Cutting a C₂₄H₁₄ hydrocarbon with two pentagons and four hexagons into fragments: lower bounds in the Hubbard model

The molecule is C₂₄H₁₄, with the SMILES C1=C2C(=Cc3ccc4ccccc4c32)c2c1ccc1ccccc21. Its 24 carbons, numbered in that order, have one π orbital each, and the 29 bonds are 1–2–…–14, 15–16–…–24, 1–16, 2–14, 3–15, 5–14, 8–13, 15–24 and 19–24. The Hamiltonian is H = −t Σ hᵢⱼ + U Σ nᵢ↑nᵢ↓, where hᵢⱼ = Σσ (c†ᵢσ cⱼσ + h.c.) hops along a bond. Here t = 1 and U = 2, so energies are in units of t.

We bound E₀, the lowest energy of this finite lattice model with 24 π electrons, using interacting pieces of at most six atoms.

Bounds are rounded outwards (lower ones down, upper ones up), unless marked “about”. Gaps and percentages come from the printed numbers.

From above, the best determinant found gives −21.567 and a matrix-product state of bond dimension 300 gives E₀ ≤ −23.094, with a hopping energy of −32.0. For a lower bound, put xᵢ = nᵢ − 1 and qᵢ = xᵢ²/2. Since Σxᵢ = 0, the on-site terms equal 2Σqᵢ, and any multiple μΣxᵢ can be subtracted. If H is cut into pieces, E₀ is at least the sum of their lowest eigenvalues, each taken over all electron numbers N and spins S (Anderson's bound).

Start with the stars (an atom and its neighbours). Each term is shared equally among those of the 24 pieces that contain it. Here μ = 0. Like pieces share a row.

piece | how many | N, S | energy ≥
−(1/2)(h₁₂ + h₂₃ + h₂,₁₄) + (2/3)q₁ + (1/2)(q₂ + q₃ + q₁₄) | 4 | 4, 1 | −1.4061
−(1/2)(h₁₂ + h₁,₁₆) + (2/3)q₁ + (1/2)(q₂ + q₁₆) | 2 | 3, 1/2 | −1.0971
−(1/2)(h₁,₁₆ + h₁₅,₁₆ + h₁₆,₁₇) + (2/3)(q₁ + q₁₇) + (1/2)(q₁₅ + q₁₆) | 4 | 4, 1 | −1.3877
−(1/2)(h₂,₁₄ + h₅,₁₄ + h₁₃,₁₄) + (1/2)(q₂ + q₅ + q₁₃ + q₁₄) | 2 | 4, 1 | −1.4242
−(1/2)(h₅₆ + h₆₇) + (1/2)q₅ + (2/3)(q₆ + q₇) | 8 | 3, 1/2 | −1.0743
−(1/2)(h₉,₁₀ + h₁₀,₁₁) + (2/3)(q₉ + q₁₀ + q₁₁) | 4 | 3, 1/2 | −1.0513

So E₀ ≥ −4×1.4061 − 2×1.0971 − 4×1.3877 − 2×1.4242 − 8×1.0743 − 4×1.0513 = −29.0174. The pieces' ground states disagree: ⟨h₁₂,₁₃⟩ is 1.09 in {8, 12, 13, 14} but 1.41 in {11, 12, 13} (the symmetry-averaged trial state has 1.05), and ⟨q₂⟩ is 0.114 in {2, 5, 13, 14} but 0.220 in {1, 2, 3, 14} (the trial state has 0.191). Moving a little of a term to the piece where it contributes the higher energy raises the sum.

The next table tunes the shares, then adds a free-electron piece that spans the whole graph (its minimum is −Σ|one-electron levels|), and then lets overlapping pieces trade terms Sᵢ·Sⱼ, xᵢxⱼ and longer hops that cancel in the sum. Each entry has its own tuned μ.

pieces | how many | atoms in each | equal | tuned | free piece | trades | gap/hopping energy | seconds
bonds | 29 | 2 | −47.26 | −47.23 | −30.78 | −30.78 | 24% | 2.4
stars | 24 | 3–4 | −29.02 | −26.77 | −26.42 | −26.31 | 10% | 4.9
connected triples | 44 | 3 | −32.38 | −30.76 | −27.59 | −27.40 | 13% | 10
pentagons and hexagons | 6 | 5–6 | −28.48 | −28.36 | −26.06 | −25.81 | 8.5% | 7.1
connected sets of four | 78 | 4 | −32.72 | −26.60 | −26.22 | −25.24 | 6.7% | 63
bonds with all their neighbours | 29 | 4–6 | −29.13 | −26.31 | −25.95 | −24.31 | 3.8% | 61

For the bonds with all their neighbours, the three steps remove 47%, 6% and 27% of the equal shares' gap. The connected sets of four end above the pentagons and hexagons, although the latter have up to six atoms. Without the free piece, the tuned bonds do worse than simply dropping U, which gives about −33.60.

Here is a whole certificate on the pentagons and hexagons, with the shares from the column “free piece” rounded. Here μ = −0.1. Copies are images under the twofold symmetry of H. A piece's slack is its mean in the symmetry-averaged trial state less its bound.

piece | copies | N, S | energy ≥ | slack
−0.6h₁₂ − 0.5h₁,₁₆ − 0.3(h₂₃ + h₃,₁₅) − 0.4h₁₅,₁₆ + 2q₁ + 1.5q₂ + 0.5q₃ + 1.6q₁₅ + 0.9q₁₆ + 0.1(x₁ + x₁₅) | 2 | 5, 1/2 | −1.371 | 0.408
−0.6h₅₆ − 0.1(h₅,₁₄ + h₁₃,₁₄) − 0.7h₆₇ − 0.5h₇₈ − 0.2h₈,₁₃ + 1.1(q₅ + q₈) + 2(q₆ + q₇) + 0.6q₁₃ + 0.4q₁₄ + 0.1x₆ | 2 | 6, 0 | −1.603 | 0.409
−0.5(h₈₉ + h₁₂,₁₃) − 0.1h₈,₁₃ − 0.9(h₉,₁₀ + h₁₀,₁₁ + h₁₁,₁₂) + 0.9q₈ + 2(q₉ + q₁₀ + q₁₁ + q₁₂) + 1.4q₁₃ + 0.1(x₈ + x₉ + x₁₀ + x₁₁ + x₁₂ + x₁₃) | 2 | 6, 0 | −3.036 | 0.284
−0.4(h₁₂ + h₂₃ + h₃₄ + h₅₆ + h₁₆,₁₇) − 0.5(h₁,₁₆ + h₄₅ + h₅,₁₄ + h₇₈ + h₈₉ + h₁₂,₁₃ + h₁₅,₁₆ + h₁₈,₁₉ + h₁₉,₂₀ + h₂₃,₂₄) − 0.7(h₂,₁₄ + h₃,₁₅ + h₈,₁₃ + h₁₉,₂₄) − 0.3(h₆₇ + h₁₇,₁₈) − 0.1(h₉,₁₀ + h₁₀,₁₁ + h₁₁,₁₂ + h₂₀,₂₁ + h₂₁,₂₂ + h₂₂,₂₃) − 0.9(h₁₃,₁₄ + h₁₅,₂₄) + 0.1(x₂ + x₃ + x₅ + x₇ + x₁₆ + x₁₈) | 1 | free | −14.241 | 0.966

So E₀ ≥ −2×1.371 − 2×1.603 − 2×3.036 − 14.241 = −26.261. The slacks of all copies add up to 3.168, which is this certificate's gap up to rounding, and 30% of that lies in the free piece. The best entry in the table of all the cuts gives −24.31 ≤ E₀ ≤ −23.094.